Two protons and five neutrons in the 0f7/2 shell with a hexadecapole force: bounds on the lowest I = 5/2, T = 3/2 level

Two protons and five neutrons occupy one j = 7/2 orbit, a finite basis of 16 states. In MeV,
H = −n₀ − 0.37 n₁ + 0.33 n₂ + 0.44 n₃ − 0.11 n₄ − 0.45 n₅ + 0.33 n₆ − 0.07 n₇,
where n_J counts the pairs of angular momentum J = 0, …, 7 (isospin 1 for even J, 0 for odd). The pair energies are those of a pure hexadecapole–hexadecapole attraction, rounded. Bound E, the lowest of the eleven levels with total spin I = 5/2 and isospin T = 3/2.

Bounds are rounded outwards (lower ones down, upper ones up), and the certificate's collected terms down. Gaps and percentages come from the printed numbers.

⟨H⟩ depends only on the mean n_J ≥ 0, so minimizing it under any conditions that every state obeys bounds E from below. There are 7·6/2 = 21 pairs, so E ≥ 21·(−1) = −21. Written as a sum over pairs, T² fixes Y = n₀ + n₂ + n₄ + n₆ at T(T + 1)/2 + 3·7·5/8 = 15. Likewise I² fixes X = 2 n₁ + 6 n₂ + 12 n₃ + 20 n₄ + 30 n₅ + 42 n₆ + 56 n₇ at I(I + 1) + 7·5·j(j + 1) = 35/4 + 2205/4 = 560. These sum rules give −8.33, at n₀ = 29/3, n₆ = 16/3 and n₇ = 6.

The square of the rank-k multipole operator (k = 2, …, 7) can't be negative. Recoupled into pairs, it is G_k = 7 + 2 Σ R_k(J) n_J ≥ 0, with R_k(J) = −8(−1)^J{7/2 7/2 J; 7/2 7/2 k} (a 6j symbol). The isovector one (k ≥ 1) is G′_k = 21 + 2 (Σ_(J even) − 3 Σ_(J odd)) R_k(J) n_J ≥ 0. The SO(5) quasi-spin Casimir gives n₀ = [(7 − v)(15 − v)/4 + t(t + 1) − 15/4]/8 at seniority v and reduced isospin t. State counting allows (v, t) = (3, 3/2), (3, 1/2), (5, 3/2) and (5, 1/2), with n₀ = 3/2, 9/8, 5/8 and 1/4, so 1/4 ≤ n₀ ≤ 3/2.

Of these 15 inequalities the minimum violates seven. Each step imposes the violated one that raises the bound most. Only the closest runners-up are named, and bounds come from the unrounded minima.
1. Imposing n₀ ≤ 3/2 gives E ≥ −4.08, at n₀ = 3/2, n₄ = 27/2, n₅ = 23/13 and n₇ = 55/13. In its place, G₅ (which was −13) would give −4.54, G₇ (which was −12) would give −4.76 and G₃ (which was −15) would give −6.71.
2. G₅ = 7 − (6006 n₀ + 286 n₁ − 3146 n₂ + 78 n₃ + 2678 n₄ − 2178 n₅ + 742 n₆ − 98 n₇)/3003 is −6.62 there. Imposing G₅ ≥ 0 gives E ≥ −3.35, at n₀ = 3/2, n₂ ≈ 0.197, n₄ ≈ 8.18, n₅ = 6 and n₆ ≈ 5.13. In its place, G′₁ (which was −11) would give −3.85.
3. G₂ = 7 + (210 n₀ + 170 n₁ + 98 n₂ + 10 n₃ − 70 n₄ − 110 n₅ − 70 n₆ + 98 n₇)/105 is −5.0 there. Imposing G₂ ≥ 0 gives E ≥ −2.84, at n₀ = 3/2, n₂ ≈ 1.23, n₄ ≈ 8.46, n₅ ≈ 4.33, n₆ ≈ 3.81 and n₇ ≈ 1.67. In its place, G′₅ (which was −3.4) would give −2.97.
Now all 15 hold. For a certificate, subtract the conditions with rounded multipliers, collect terms, and give all 21 pairs the lowest coefficient:
H ≥ H − 0.6409 (3/2 − n₀) − 0.2364 G₅ − 0.1029 G₂ − 0.8138 (Y − 15) − 0.01307 (X − 560)
≥ 16.1897 − 0.9059 n₀ − 0.5403 n₁ − 0.9060 n₂ + 0.2795 n₃ − 0.9058 n₄ − 0.9058 n₅ − 0.9058 n₆ − 0.9057 n₇
≥ 16.1897 − 21·0.9060 ≥ −2.84.
Leaving out one group at a time, the linear program falls to −3.79 without the odd-rank G_k, to −3.35 without seniority and to −2.97 without the even-rank G_k, and can spare the G′_k.

Trial states in this sector bound E from above. One of greatest G₂, with n_J ≈ 1.27, 0.83, 4.20, 1.24, 3.76, 0.73, 5.76, 3.20, gives E ≤ 1.29. The best I = 5/2, T = 3/2 vector in 117 determinants (70 ms), with n_J ≈ 1.06, 0.49, 2.93, 0.64, 5.53, 3.08, 5.49, 1.79, gives E ≤ −0.29. The best vector's excess of 2.55 MeV over −2.84 comes from the certificate's terms (multiplier times value in the unrounded state), led by 0.2364·3.90 for G₅ (36%), 1.1855·0.642 for n₃ (30%), 0.1029·3.79 for G₂ (15%), 0.6409·0.443 for (3/2 − n₀) (11%) and 0.3657·0.486 for n₁ (7%). The other 1% is rounding and smaller terms.

For O of the form a†a†a† (T1) or a†a†a (T2), the three-body terms of O†O + OO† ≥ 0 cancel, which leaves 37 matrix conditions on the n_J, of size ≤ 8. Step 3 violates 15, above all T2 at rank 5/2 and isospin 1/2. That one implies 8 n₀ + 135 n₁ + 65 n₂ + 141 n₃ − 25 n₄ − 31 n₅ − n₆ + 14 n₇ ≥ 0, where step 3 has −234, and this cut alone gives −2.12. With all 37, a minimum (uncertified) has n_J ≈ 1.50, 0.97, 1.98, 0.00, 6.18, 3.22, 5.35, 1.81.
conditions | E ≥ | gap | time
sum rules | −8.33 | 465% | <1 ms
linear program | −2.84 | 147% | 1 ms
+ T1 | −2.03 | 101% | 30 ms
+ T2 | −1.70 | 82% | 60 ms
Gaps to the upper bound are shares of the 1.73 MeV of binding below 1.44, the mean energy of all T = 3/2 states. So −1.70 ≤ E ≤ −0.29 MeV, with the lower bound from the T2 row, whose own certificate isn't printed.

Nearby spins have these numbers of levels, two lower bounds and upper bound.
I | levels | linear program | + T1, T2 | E ≤
1/2 | 4 | −2.70 | −1.50 | −0.04
3/2 | 9 | −2.90 | −1.76 | −0.89
5/2 | 11 | −2.84 | −1.70 | −0.29
7/2 | 13 | −3.14 | −1.83 | −1.11
9/2 | 14 | −2.63 | −1.51 | −0.77
11/2 | 14 | −2.48 | −1.36 | −0.28
13/2 | 12 | −2.07 | −0.97 | 0.06
15/2 | 11 | −2.12 | −0.93 | −0.19
The lowest T = 3/2 level lies at or below −1.11. Run on all 14 possible spins, listed or not, the linear program leaves I ≤ 19/2 for it, the least bound among the rest being −0.81 at I = 21/2. Adding T1 and T2 leaves I ≤ 11/2, the least bound among the rest being −0.97 at I = 13/2.